Certified correlations of the spin-½ XYZ chain

Each site n ∈ ℤ has a spin Sₙ of length ½ (ħ = 1), and

H = Σₙ [−SˣₙSˣₙ₊₁ − 0.5 SʸₙSʸₙ₊₁ − 1.5 SᶻₙSᶻₙ₊₁].

Bound the mean of O = SᶻₙSᶻₙ₊₂, averaged over n, in every ground state, and then other correlations.

Bounds are rounded outwards (lower ones down, upper ones up). Widths come from the printed bounds.

The spectrum of O runs from −0.25 to 0.25. A matrix-product state of bond dimension χ = 16 has energy at most U = −0.38695 per site. A ground state of H is a trial state for H + tΣₙO, so if that operator's energy is at least L(t), then t⟨O⟩ ≥ L(t) − U.

For t = 0.25, that operator is the sum of the translates of

K = −0.5 Sˣ₁Sˣ₂ − 0.5 Sˣ₂Sˣ₃ − 0.25 Sʸ₁Sʸ₂ − 0.25 Sʸ₂Sʸ₃ − 0.75 Sᶻ₁Sᶻ₂ − 0.75 Sᶻ₂Sᶻ₃ + 0.25 Sᶻ₁Sᶻ₃.

The sectors of K begin at −0.352 for even parity under Π(−1)^(s − m) and −0.352 for odd. So ⟨O⟩ ≥ (−0.352 + 0.38695)/0.25 ≥ 0.139.

For t = −2, take

K = −0.5 Sˣ₁Sˣ₂ − 0.5 Sˣ₂Sˣ₃ − 0.25 Sʸ₁Sʸ₂ − 0.25 Sʸ₂Sʸ₃ − 0.75 Sᶻ₁Sᶻ₂ − 0.75 Sᶻ₂Sᶻ₃ − 2 Sᶻ₁Sᶻ₃.

The sectors of K begin at −0.8811 for even parity and −0.8811 for odd. The lowest is a root of 128λ³ + 64λ² − 60λ − 15. So ⟨O⟩ ≤ (−0.882 + 0.38695)/(−2) ≤ 0.248.

Averaged over translations, any state's density matrix on S₁…S₇ has equal marginals on its first and last six spins. Minimizing the energy over all such matrices, at round values of t picked with hindsight from the optimization below, gives:

t | L(t) | ⟨O⟩
−0.5 | −0.507 | ≤ 0.241
−0.2 | −0.4344 | ≤ 0.238
−0.1 | −0.4108 | ≤ 0.239
0.05 | −0.3764 | ≥ 0.211
0.1 | −0.3654 | ≥ 0.215
0.2 | −0.3446 | ≥ 0.211

With t optimized for each side, and shown rounded, the interval closes as follows. Each row rests on separate certificates, which are not printed. Widths are fractions of the operator's spectral range.

cluster | L(0) | best t (lower, upper) | ⟨O⟩ | width | time
S₁S₂S₃ | −0.401 | 0.327, −1.7 | 0.145 to 0.248 | 21% | 0.04 s
S₁…S₄ | −0.401 | 0.327, −1.7 | 0.145 to 0.248 | 21% | 0.05 s
S₁…S₅ | −0.3898 | 0.177, −0.405 | 0.195 to 0.241 | 9.2% | 0.07 s
S₁…S₆ | −0.3898 | 0.177, −0.405 | 0.195 to 0.241 | 9.2% | 0.1 s
S₁…S₇ | −0.38765 | 0.107, −0.17 | 0.216 to 0.238 | 4.4% | 1 s

Without any U, S₁…S₇ allows −0.25 to 0.25; with U = −0.37499 (χ = 1), 0.162 to 0.25.

The same method bounds other means. The last two columns, from the density matrix that gives L(0) and from the trial state, are uncertified.

operator | spectral range | proved on S₁…S₇ | width | at L(0) | trial state
SˣₙSˣₙ₊₁ | 0.5 | 0.041 to 0.072 | 6.2% | 0.056 | 0.050
SʸₙSʸₙ₊₁ | 0.5 | −0.061 to −0.037 | 4.8% | −0.049 | −0.045
SᶻₙSᶻₙ₊₁ | 0.5 | 0.229 to 0.243 | 2.8% | 0.237 | 0.239
SˣₙSˣₙ₊₂ | 0.5 | 0.010 to 0.037 | 5.4% | 0.023 | 0.019
SᶻₙSᶻₙ₊₂ | 0.5 | 0.216 to 0.238 | 4.4% | 0.228 | 0.231
SʸₙSʸₙ₊₂ | 0.5 | −0.018 to −0.001 | 3.4% | −0.009 | −0.008
SˣₙSˣₙ₊₃ | 0.5 | 0.001 to 0.028 | 5.4% | 0.014 | 0.008
SᶻₙSᶻₙ₊₃ | 0.5 | 0.214 to 0.237 | 4.6% | 0.227 | 0.230
SʸₙSʸₙ₊₃ | 0.5 | −0.013 to 0.003 | 3.2% | −0.005 | −0.002

These averages over n have consequences. The term −0.5 SʸₙSʸₙ₊₁ has a positive mean energy, at least 0.018. The sign of ⟨SʸₙSʸₙ₊₃⟩ stays open.